Three spin-½ fermions on a ring with two barriers

Three spin-½ fermions (ħ = m = 1) move in the continuum on a ring of circumference 4, with −2 ≤ x ≤ 2, in the potential v(x) = χ[−1.5, −0.5] + χ[0.75, 1.25], where χ is 1 on its interval and 0 elsewhere. They have the Rydberg-dressed repulsion w(r) = 1/[1 + (r/2)⁶] along the chord r = (4/π)|sin(πΔx/4)|. E is the lowest doublet without flux. What does a flux Φ of half a quantum do?

Bounds, including those on w and one-particle levels, are rounded outwards (lower ones down, upper ones up). Tabulated gaps come from the printed numbers.

The lowest one-particle levels are:
Φ | orbital | free wavenumber | energy to first order in v | certified at least
0 | 1 | 0 | 0 + 0.375 | 0.331
0 | 2, 3 | ±(1/2)π | 1.234 + 0.375 ± 0.272 | 1.328, 1.876
0 | 4, 5 | ±π | 4.935 + 0.375 ± 0.080 | 5.220, 5.415
½ | 1, 2 | ±(1/4)π | 0.308 + 0.375 ± 0.103 | 0.555, 0.720
½ | 3, 4 | ±(3/4)π | 2.776 + 0.375 ± 0.023 | 3.172, 3.173
Dropping w gives E ≥ 2 × 0.331 + 1.328 = 1.990, and w ≥ w(4/π) ≥ 0.937 for each of three pairs raises that to 4.801.

A preliminary trial state gives E ≤ 4.92. Bazley's inequality w ≥ P[P(w + c)⁻¹P]⁻¹P − c holds for any projection P and shift c > 0. If P keeps the orbital products with energy under the cutoff 4.92 + 3c, all others stay at or above 4.92, and a finite matrix gives the bound. Projected singly, the pairs in the orbitals (1,1,2), even or odd under exchange, would trade means for harmonic means:
pair | number | ⟨w⟩ | 1/⟨1/(w + 0.05)⟩ − 0.05
(1,1) even | 1 | 0.980 | 0.980
(1,2) odd | 1.5 | 0.980 − 0.016 ≈ 0.964 | 0.963
(1,2) even | 0.5 | 0.980 + 0.016 ≈ 0.996 | 0.996
First order is about 1.990 + 0.980 + 1.5 × 0.964 + 0.5 × 0.996 ≈ 4.914. The cutoff 5.07 keeps seven doublets and gives 4.914. The best trial state's main configurations in the first eight orbitals have these uncertified weights.
orbitals | energy | in that matrix's lowest state | in the best trial state
(1,1,2) | 2 × 0.331 + 1.328 = 1.990 | 1.0000 | 0.9999
all others | – | under 0.0005 | 0.0001

Rayleigh–Ritz gives upper bounds, and gaps are relative to w's effect, 2.92.
c | cutoff | states | lower | upper | gap | time
0.05 | 5.07 | 7 | 4.91420 | 4.91516 | 0.033% | 40 ms
1 | 7.92 | 19 | 4.91485 | 4.91498 | 0.0045% | 40 ms
3 | 13.92 | 48 | 4.914907 | 4.914968 | 0.0021% | 50 ms
7 | 25.92 | 128 | 4.914922 | 4.914963 | 0.0014% | 60 ms
15 | 49.92 | 338 | 4.914922 | 4.914963 | 0.0014% | 0.13 s
30 | 94.92 | 926 | 4.914922 | 4.914963 | 0.0014% | 0.60 s
So 4.914922 ≤ E ≤ 4.914963. Even without w, the enclosures of the orbital energies would leave a gap of 3.9×10⁻⁵. The trial state has ⟨Σw⟩ ≈ 2.92 and largest natural occupations 2.000, 1.000, under 0.001, under 0.001.

The same method encloses the other states.
state | bound without w | main orbitals and weight | lower | upper | minus E
lowest quartet at Φ = 0 | 3.535 | (1,2,3), over 99% | 6.453109 | 6.453156 | [1.538146, 1.538234]
lowest doublet at Φ = ½ | 1.830 | (1,1,2), over 99% | 4.758323 | 4.758368 | [−0.156640, −0.156554]
lowest quartet at Φ = ½ | 4.447 | (1,2,3), over 99% | 7.365463 | 7.365518 | [2.450500, 2.450596]
The flux lowers the ground state by between 0.156554 and 0.156640. The ground state is a doublet at both fluxes.

Other repulsions give:
w | ground state at Φ = 0 | at Φ = ½ | shift
0.1/[1 + (r/2)⁶] | doublet [2.28386, 2.28391] | doublet [2.12522, 2.12528] | [−0.15869, −0.15858]
0.25/[1 + (r/2)⁶] | doublet [2.72240, 2.72245] | doublet [2.56410, 2.56415] | [−0.15835, −0.15825]
0.5/[1 + (r/2)⁶] | doublet [3.45326, 3.45331] | doublet [3.29554, 3.29559] | [−0.15777, −0.15767]
1.5/[1 + (r/2)⁶] | doublet [6.37646, 6.37651] | doublet [6.22098, 6.22103] | [−0.15553, −0.15543]